Making a bootstrap see the offset charge of a circuit of four Josephson junctions on three islands

Superconducting islands 1, 2 and 3 and the ground, 0, are joined by the junctions 1–3, 2–0, 2–3 (area 0.5) and 3–0. A junction of the default area, 1, has capacitance C and Josephson energy 1, in units of e²/2C. A further capacitance 2C joins each of 1–2 and 2–3. H = 4(n − g)ᵀc⁻¹(n − g) + V, where c is the capacitance matrix in units of C, nⱼ = −i ∂/∂φⱼ counts Cooper pairs, with no cut-off, the offset charges are g = (0.4, 0.5, 0.5), and
  V = −cos φ₂ − cos φ₃ − cos(φ₁ − φ₃) − 0.5 cos(φ₂ − φ₃).
Bound the ground energy E₀.

Bounds, including those on the charging energy, ε and the shift, are rounded outwards (lower ones down, upper ones up). Gaps and percentages come from the printed numbers.

Here c = [3, −2, −1; −2, 5.5, −2.5; −1, −2.5, 4.5], so the charging energy at g = 0 is (37n₁² + 46n₁n₂ + 42n₁n₃ + 25n₂² + 38n₂n₃ + 25n₃²)/11. With the offsets it is (925n₁² + 1150n₁n₂ + 1050n₁n₃ + 625n₂² + 950n₂n₃ + 625n₃² − 1840n₁ − 1560n₂ − 1520n₃ + 1138)/275. With uⱼ = exp(iφⱼ), n − g has the same commutators as n, so squares alone can't prove more than the ground energy at g = 0. But charges are integers, which makes each of these products P nonnegative:
  n₁(n₁ − 1), n₂(n₂ − 1), n₃(n₃ − 1), (n₁ + n₂)(n₁ + n₂ − 1), (n₁ + n₃)(n₁ + n₃ − 1), (n₂ + n₃ − 1)(n₂ + n₃ − 2), (n₁ − n₃)(n₁ − n₃ + 1), (n₁ − n₂)(n₁ − n₂ + 1), (n₂ − n₃)(n₂ − n₃ − 1), (n₁ + n₂ + n₃ − 1)(n₁ + n₂ + n₃ − 2)

Subtracting
  0.6n₁(n₁ − 1) + 0.6(n₁ + n₂ + n₃ − 1)(n₁ + n₂ + n₃ − 2)
leaves the charging energy (595n₁² + 820n₁n₂ + 720n₁n₃ + 460n₂² + 620n₂n₃ + 460n₃² − 1180n₁ − 1065n₂ − 1025n₃ + 808)/275, which is at least 0.2805 for all real n. Its offset can only raise the energy, so E₀ ≥ 0.2805 + min ε, where ε is the local energy of any exp F under (119n₁² + 164n₁n₂ + 144n₁n₃ + 92n₂² + 124n₂n₃ + 92n₃²)/55 + V. Take
  F = 0.36 cos φ₂ + 0.36 cos φ₃ + 0.43 cos(φ₁ − φ₃) + 0.29 cos(φ₂ − φ₃)
  ∂₁F = −0.43 sin(φ₁ − φ₃)
  ∂₂F = −0.36 sin φ₂ − 0.29 sin(φ₂ − φ₃)
  ∂₃F = −0.36 sin φ₃ + 0.43 sin(φ₁ − φ₃) + 0.29 sin(φ₂ − φ₃)
  ε = (−412807 − 61920 cos φ₁ − 500240 cos φ₂ − 500240 cos φ₃ − 523800 cos(φ₁ − φ₃) − 99760 cos(φ₁ − φ₂) + 119232 cos 2φ₂ + 160704 cos(φ₂ + φ₃) − 362704 cos(φ₂ − φ₃) + 119232 cos 2φ₃ + 61920 cos(φ₁ + φ₂ − φ₃) + 61920 cos(φ₁ − 2φ₃) − 61920 cos(φ₁ − φ₂ − φ₃) + 62640 cos(2φ₂ − φ₃) + 62640 cos(φ₂ − 2φ₃) + 123883 cos(2φ₁ − 2φ₃) + 99760 cos(φ₁ + φ₂ − 2φ₃) + 50460 cos(2φ₂ − 2φ₃))/1100000
A sum of squares proves ε ≥ −1.65, so E₀ ≥ −1.3695. On the charge states (0, 0, 1), (0, 1, 0), (0, 1, 1), (1, 0, 0), (1, 0, 1), (1, 1, 0),
  H = [243/275, −0.25, −0.5, −0.5, 0, 0; −0.25, 203/275, −0.5, 0, 0, 0; −0.5, −0.5, 258/275, 0, 0, −0.5; −0.5, 0, 0, 223/275, −0.5, −0.5; 0, 0, 0, −0.5, 378/275, −0.25; 0, 0, −0.5, −0.5, −0.25, 438/275],
and the vector (1, 0.75, 0.97, 0.91, 0.37, 0.56) gives E₀ ≤ −0.24.

Level L imposes ⟨O†O⟩ ≥ 0 on products of up to L of V's exponentials, or up to L − 1 and one charge, and ⟨O†PO⟩ ≥ 0 on products of up to L − 1. The duals are checked exactly. The gap is the distance to the best upper bound, relative to the shift E₀(g) − E₀(0) ≈ 0.168.

L | free moments | lower bound without P | with P | gap | seconds
1 | 38 | −1.32 | −1.25 | 2.9 | 0.07
2 | 340 | −0.9765 | −0.8100 | 0.24 | 6

A trial state with all |nⱼ| ≤ 9 gives E₀ ≤ −0.769. At g = 0, the last bound without P and a similar trial state put E₀(0) in [−0.9765, −0.9381], so the shift lies in [0.1281, 0.2075]. At level 2 the heaviest term with P is about 1.2 O†PO, with P = (n₁ + n₂ + n₃ − 1)(n₁ + n₂ + n₃ − 2) and O ≈ 1 − 0.1u₂ − 0.1u₃ − 0.1u₃⁻¹ − 0.1u₂⁻¹, rounded to tenths and without any smaller terms.

kept at level 2 (selected cases) | lower bound | part of the full gain
no P | −0.9765 | 0%
only ⟨P⟩ ≥ 0 | −0.9422 | 20.6%
only single islands' P | −0.8801 | 57.9%
only P = n₁(n₁ − 1) | −0.8949 | 49.0%
only P = n₂(n₂ − 1) | −0.9590 | 10.5%
only P = n₃(n₃ − 1) | −0.9640 | 7.5%
only P = (n₁ + n₂)(n₁ + n₂ − 1) | −0.9765 | 0%
only P = (n₁ + n₃)(n₁ + n₃ − 1) | −0.9765 | 0%
only P = (n₂ + n₃ − 1)(n₂ + n₃ − 2) | −0.9765 | 0%
only P = (n₁ + n₂ + n₃ − 1)(n₁ + n₂ + n₃ − 2) | −0.8958 | 48.5%
everything | −0.8100 | 100%

The last optimum without P has ⟨n⟩ = g, and its least ⟨P⟩ is ⟨n₁(n₁ − 1)⟩ = −0.10, which no integer charge allows.

As the first offset varies:

g₁ | E₀, from level 2 and a trial state
0 | [−0.950, −0.907]
0.1 | [−0.945, −0.894]
0.2 | [−0.913, −0.858]
0.3 | [−0.859, −0.811]